Ground-state bootstrap of a star of quartic oscillators

On the whole of ℝ⁴, with ħ = 1, H = ½(p_x² + p_y² + p_z² + p_w²) + V and
  V = (x² + y² + z² + w²) + 0.1(x⁴ + y⁴ + z⁴ + w⁴) + 0.1[(x − w)⁴ + (x − y)⁴ + (x − z)⁴] + 0.1x.
Bound the ground energy E₀ on both sides.

Bounds, including derived ones, are rounded outwards (lower ones down, upper ones up). Widths and growth factors come from the printed numbers, and keep two significant digits.

Expanded, V = 0.4x⁴ − 0.4x³y − 0.4x³z − 0.4x³w + 0.6x²y² + 0.6x²z² + 0.6x²w² − 0.4xy³ − 0.4xz³ − 0.4xw³ + 0.2y⁴ + 0.2z⁴ + 0.2w⁴ + x² + y² + z² + w² + 0.1x. The ground state is invariant under (z, w) → (w, z) and (y, z) → (z, y). The partial derivatives of V are
  V_x = 1.6x³ − 1.2x²y − 1.2x²z − 1.2x²w + 1.2xy² + 1.2xz² + 1.2xw² − 0.4y³ − 0.4z³ − 0.4w³ + 2x + 0.1
  V_y = −0.4x³ + 1.2x²y − 1.2xy² + 0.8y³ + 2y
  V_z = −0.4x³ + 1.2x²z − 1.2xz² + 0.8z³ + 2z
  V_w = −0.4x³ + 1.2x²w − 1.2xw² + 0.8w³ + 2w
Stationarity, ⟨[H, O]⟩ = 0, gives
  O = xp_x: ⟨p_x²⟩ = 1.6⟨x⁴⟩ − 1.2⟨x³y⟩ − 1.2⟨x³z⟩ − 1.2⟨x³w⟩ + 1.2⟨x²y²⟩ + 1.2⟨x²z²⟩ + 1.2⟨x²w²⟩ − 0.4⟨xy³⟩ − 0.4⟨xz³⟩ − 0.4⟨xw³⟩ + 2⟨x²⟩ + 0.1⟨x⟩
  O = yp_y: ⟨p_y²⟩ = −0.4⟨x³y⟩ + 1.2⟨x²y²⟩ − 1.2⟨xy³⟩ + 0.8⟨y⁴⟩ + 2⟨y²⟩
  O = p_x: 1.6⟨x³⟩ − 1.2⟨x²y⟩ − 1.2⟨x²z⟩ − 1.2⟨x²w⟩ + 1.2⟨xy²⟩ + 1.2⟨xz²⟩ + 1.2⟨xw²⟩ − 0.4⟨y³⟩ − 0.4⟨z³⟩ − 0.4⟨w³⟩ + 2⟨x⟩ + 0.1 = 0
  O = p_y: −0.4⟨x³⟩ + 1.2⟨x²y⟩ − 1.2⟨xy²⟩ + 0.8⟨y³⟩ + 2⟨y⟩ = 0
  O = xp_y − yp_x: −0.4⟨x⁴⟩ − 0.4⟨x³y⟩ + 1.2⟨x²yz⟩ + 1.2⟨x²yw⟩ − 0.4⟨xy³⟩ − 1.2⟨xyz²⟩ − 1.2⟨xyw²⟩ + 0.4⟨y⁴⟩ + 0.4⟨yz³⟩ + 0.4⟨yw³⟩ − 0.1⟨y⟩ = 0
  O = xp_z − zp_x: −0.4⟨x⁴⟩ − 0.4⟨x³z⟩ + 1.2⟨x²yz⟩ + 1.2⟨x²zw⟩ − 1.2⟨xy²z⟩ − 0.4⟨xz³⟩ − 1.2⟨xzw²⟩ + 0.4⟨y³z⟩ + 0.4⟨z⁴⟩ + 0.4⟨zw³⟩ − 0.1⟨z⟩ = 0
So E₀ = ⟨ε⟩, with ε = 1.2x⁴ − 1.2x³y − 1.2x³z − 1.2x³w + 1.8x²y² + 1.8x²z² + 1.8x²w² − 1.2xy³ − 1.2xz³ − 1.2xw³ + 0.6y⁴ + 0.6z⁴ + 0.6w⁴ + 2x² + 2y² + 2z² + 2w² + 0.15x.

Every state has ⟨O†O⟩ ≥ 0, and the ground state also has ⟨O†[H, O]⟩ ≥ 0, as O cannot lower its energy. For O = ∂_x + W, with a polynomial W, these are ⟨P⟩ ≥ 0 and ⟨N⟩ ≥ 0, where
  P = xV_x + W² − W_x, N = ½V_xx − 2WV_x + 0.5|∇W|², and likewise in the other variables.

From below:
  O = ∂_x + 0.05 + 1.7x − 0.08y − 0.08z − 0.08w − 0.02x² + 0.01xy + 0.01xz + 0.01xw − 0.01y² − 0.01z² − 0.01w²: P₁ = 1.6004x⁴ − 1.2004x³y − 1.2004x³z − 1.2004x³w + 1.2005x²y² + 0.0002x²yz + 0.0002x²yw + 1.2005x²z² + 0.0002x²zw + 1.2005x²w² − 0.4002xy³ − 0.0002xy²z − 0.0002xy²w − 0.0002xyz² − 0.0002xyw² − 0.4002xz³ − 0.0002xz²w − 0.0002xzw² − 0.4002xw³ + 0.0001y⁴ + 0.0002y²z² + 0.0002y²w² + 0.0001z⁴ + 0.0002z²w² + 0.0001w⁴ − 0.068x³ + 0.0372x²y + 0.0372x²z + 0.0372x²w − 0.0356xy² − 0.0032xyz − 0.0032xyw − 0.0356xz² − 0.0032xzw − 0.0356xw² + 0.0016y³ + 0.0016y²z + 0.0016y²w + 0.0016yz² + 0.0016yw² + 0.0016z³ + 0.0016z²w + 0.0016zw² + 0.0016w³ + 4.888x² − 0.271xy − 0.271xz − 0.271xw + 0.0054y² + 0.0128yz + 0.0128yw + 0.0054z² + 0.0128zw + 0.0054w² + 0.31x − 0.018y − 0.018z − 0.018w − 1.6975
  O = ∂_y − 0.08x + 1.5y − 0.01xy: P₂ = −0.4x³y + 1.2001x²y² − 1.2xy³ + 0.8y⁴ + 0.0016x²y − 0.03xy² + 0.0064x² − 0.24xy + 4.25y² + 0.01x − 1.5
  O = ∂_z − 0.08x + 1.5z − 0.01xz: P₃ = −0.4x³z + 1.2001x²z² − 1.2xz³ + 0.8z⁴ + 0.0016x²z − 0.03xz² + 0.0064x² − 0.24xz + 4.25z² + 0.01x − 1.5
  O = ∂_w − 0.08x + 1.5w − 0.01xw: P₄ = −0.4x³w + 1.2001x²w² − 1.2xw³ + 0.8w⁴ + 0.0016x²w − 0.03xw² + 0.0064x² − 0.24xw + 4.25w² + 0.01x − 1.5
  ε − 0.5P₁ − 0.5P₂ − 0.5P₃ − 0.5P₄ = 0.3998x⁴ − 0.3998x³y − 0.3998x³z − 0.3998x³w + 0.5997x²y² − 0.0001x²yz − 0.0001x²yw + 0.5997x²z² − 0.0001x²zw + 0.5997x²w² − 0.3999xy³ + 0.0001xy²z + 0.0001xy²w + 0.0001xyz² + 0.0001xyw² − 0.3999xz³ + 0.0001xz²w + 0.0001xzw² − 0.3999xw³ + 0.19995y⁴ − 0.0001y²z² − 0.0001y²w² + 0.19995z⁴ − 0.0001z²w² + 0.19995w⁴ + 0.034x³ − 0.0194x²y − 0.0194x²z − 0.0194x²w + 0.0328xy² + 0.0016xyz + 0.0016xyw + 0.0328xz² + 0.0016xzw + 0.0328xw² − 0.0008y³ − 0.0008y²z − 0.0008y²w − 0.0008yz² − 0.0008yw² − 0.0008z³ − 0.0008z²w − 0.0008zw² − 0.0008w³ − 0.4536x² + 0.2555xy + 0.2555xz + 0.2555xw − 0.1277y² − 0.0064yz − 0.0064yw − 0.1277z² − 0.0064zw − 0.1277w² − 0.02x + 0.009y + 0.009z + 0.009w + 3.09875
This is 2.95 plus a sum of squares, whose exact Gram matrix has size 12.
Hence E₀ ≥ 2.95.

From above:
  O = ∂_x + 2.2x − 0.1y − 0.1z − 0.1w: N₅ = −7.04x⁴ + 5.6x³y + 5.6x³z + 5.6x³w − 5.52x²y² − 0.48x²yz − 0.48x²yw − 5.52x²z² − 0.48x²zw − 5.52x²w² + 2xy³ + 0.24xy²z + 0.24xy²w + 0.24xyz² + 0.24xyw² + 2xz³ + 0.24xz²w + 0.24xzw² + 2xw³ − 0.08y⁴ − 0.08y³z − 0.08y³w − 0.08yz³ − 0.08yw³ − 0.08z⁴ − 0.08z³w − 0.08zw³ − 0.08w⁴ − 6.4x² − 0.8xy − 0.8xz − 0.8xw + 0.6y² + 0.6z² + 0.6w² − 0.44x + 0.02y + 0.02z + 0.02w + 3.435
  O = ∂_y − 0.1x + 1.8y: N₆ = −0.08x⁴ + 1.68x³y − 4.56x²y² + 4.48xy³ − 2.88y⁴ + 0.6x² − 0.8xy − 6y² + 2.625
  O = ∂_z − 0.1x + 1.8z: N₇ = −0.08x⁴ + 1.68x³z − 4.56x²z² + 4.48xz³ − 2.88z⁴ + 0.6x² − 0.8xz − 6z² + 2.625
  O = ∂_w − 0.1x + 1.8w: N₈ = −0.08x⁴ + 1.68x³w − 4.56x²w² + 4.48xw³ − 2.88w⁴ + 0.6x² − 0.8xw − 6w² + 2.625
  −ε − 0.263N₅ − 0.307N₆ − 0.307N₇ − 0.307N₈ + 0.012V_x + 0.003V_y + 0.003V_z + 0.003V_w = 0.7252x⁴ − 0.78856x³y − 0.78856x³z − 0.78856x³w + 1.05168x²y² + 0.12624x²yz + 0.12624x²yw + 1.05168x²z² + 0.12624x²zw + 1.05168x²w² − 0.70136xy³ − 0.06312xy²z − 0.06312xy²w − 0.06312xyz² − 0.06312xyw² − 0.70136xz³ − 0.06312xz²w − 0.06312xzw² − 0.70136xw³ + 0.3052y⁴ + 0.02104y³z + 0.02104y³w + 0.02104yz³ + 0.02104yw³ + 0.3052z⁴ + 0.02104z³w + 0.02104zw³ + 0.3052w⁴ + 0.0156x³ − 0.0108x²y − 0.0108x²z − 0.0108x²w + 0.0108xy² + 0.0108xz² + 0.0108xw² − 0.0024y³ − 0.0024z³ − 0.0024w³ − 0.8694x² + 0.456xy + 0.456xz + 0.456xw − 0.3158y² − 0.3158z² − 0.3158w² − 0.01028x + 0.00074y + 0.00074z + 0.00074w − 3.31983
This is −3.6 plus a sum of squares, whose exact Gram matrix has size 15.
Hence E₀ ≤ 3.6.

Give weight 1 to x, y, z and w and weight 2 to each momentum. Both conditions, for all O up to a total weight, and stationarity, for products of two such O, form a semidefinite program in the moments. Its least and greatest ⟨H⟩ bound E₀, and its duals are checked exactly. The width between the bounds is relative to the zero-point energy, E₀ − min V ≈ 3.24.

constraints | free moments | lower | upper | width | seconds
⟨V⟩ with position moments only | 24 | −0.0025 | none | — | 0.04
weight 2, without ⟨O†[H, O]⟩ ≥ 0 | 21 | 3.02 | none | — | 0.06
weight 2 (19 operators) | 32 | 3.02 | 3.56 | 0.17 | 0.1
weight 3 (55 operators) | 107 | 3.23818 | 3.250 | 0.0036 | 2
weight 4 (140 operators) | 246 | 3.2387483 | 3.238800 | 1.6×10⁻⁵ | 45

Trial states give E₀ ≤ 3.265 (Hartree product) and E₀ ≤ 3.2387498 (15 oscillator states a variable). The bootstrap's upper bound passes the first at weight 3.

With constraints left out at weight 3, each bound's distance from the opposite end of the best interval, [3.2387483, 3.2387498], grows by the factor in brackets:

restriction | lower | upper
no O above weight 2 mixes three variables | 3.23817 (×1.0) | 3.250 (×1.0)
⟨O†O⟩ only without momenta | 1.93 (×2300) | 3.51 (×24)
⟨O†O⟩ only to weight 2 | 3.02 (×380) | 3.56 (×29)
no O of weight 3 acts on x | 3.152 (×150) | 3.38 (×13)
no O of weight 3 acts on y, z or w | 3.08 (×280) | 3.46 (×20)

The same constraints bound other means. The further columns are uncertified.

mean of | certified at weight 3 | a loose optimum at weight 2, without ⟨O†[H, O]⟩ ≥ 0 | Hartree product state
x | [−0.0293, −0.0253] | −0.025 | −0.027
y | [−0.0061, −0.0044] | −0.0057 | −0.0055
x² | [0.2556, 0.2586] | 0.29 | 0.25
y² | [0.2945, 0.2966] | 0.32 | 0.29
xy | [0.0234, 0.0247] | 0.015 | 0.00015
zw | [0.00314, 0.00405] | 0.0016 | 0 within 10⁻⁴
x⁴ | [0.1925, 0.1993] | 0.25 | 0.17
p_x² | [0.9975, 1.0050] | 0.87 | 1.02

O = z − w − 0.03x²z + 0.03x²w has zero mean, ⟨O[H, O]⟩ ≤ 0.9852 and ⟨O²⟩ ≥ 0.5726, so E₁ − E₀ ≤ 1.721 (diagonalization gives 1.528). The variance of x is at least 0.254, so the dipole sum rule makes its polarizability at least 4 × 0.254² ≥ 0.258. The harmonic approximation min V + ½Σω, with min V ≈ −0.0025 and ω ≈ 1.41, 1.42, 1.42, 1.42, gives 2.8325, which is provably too low.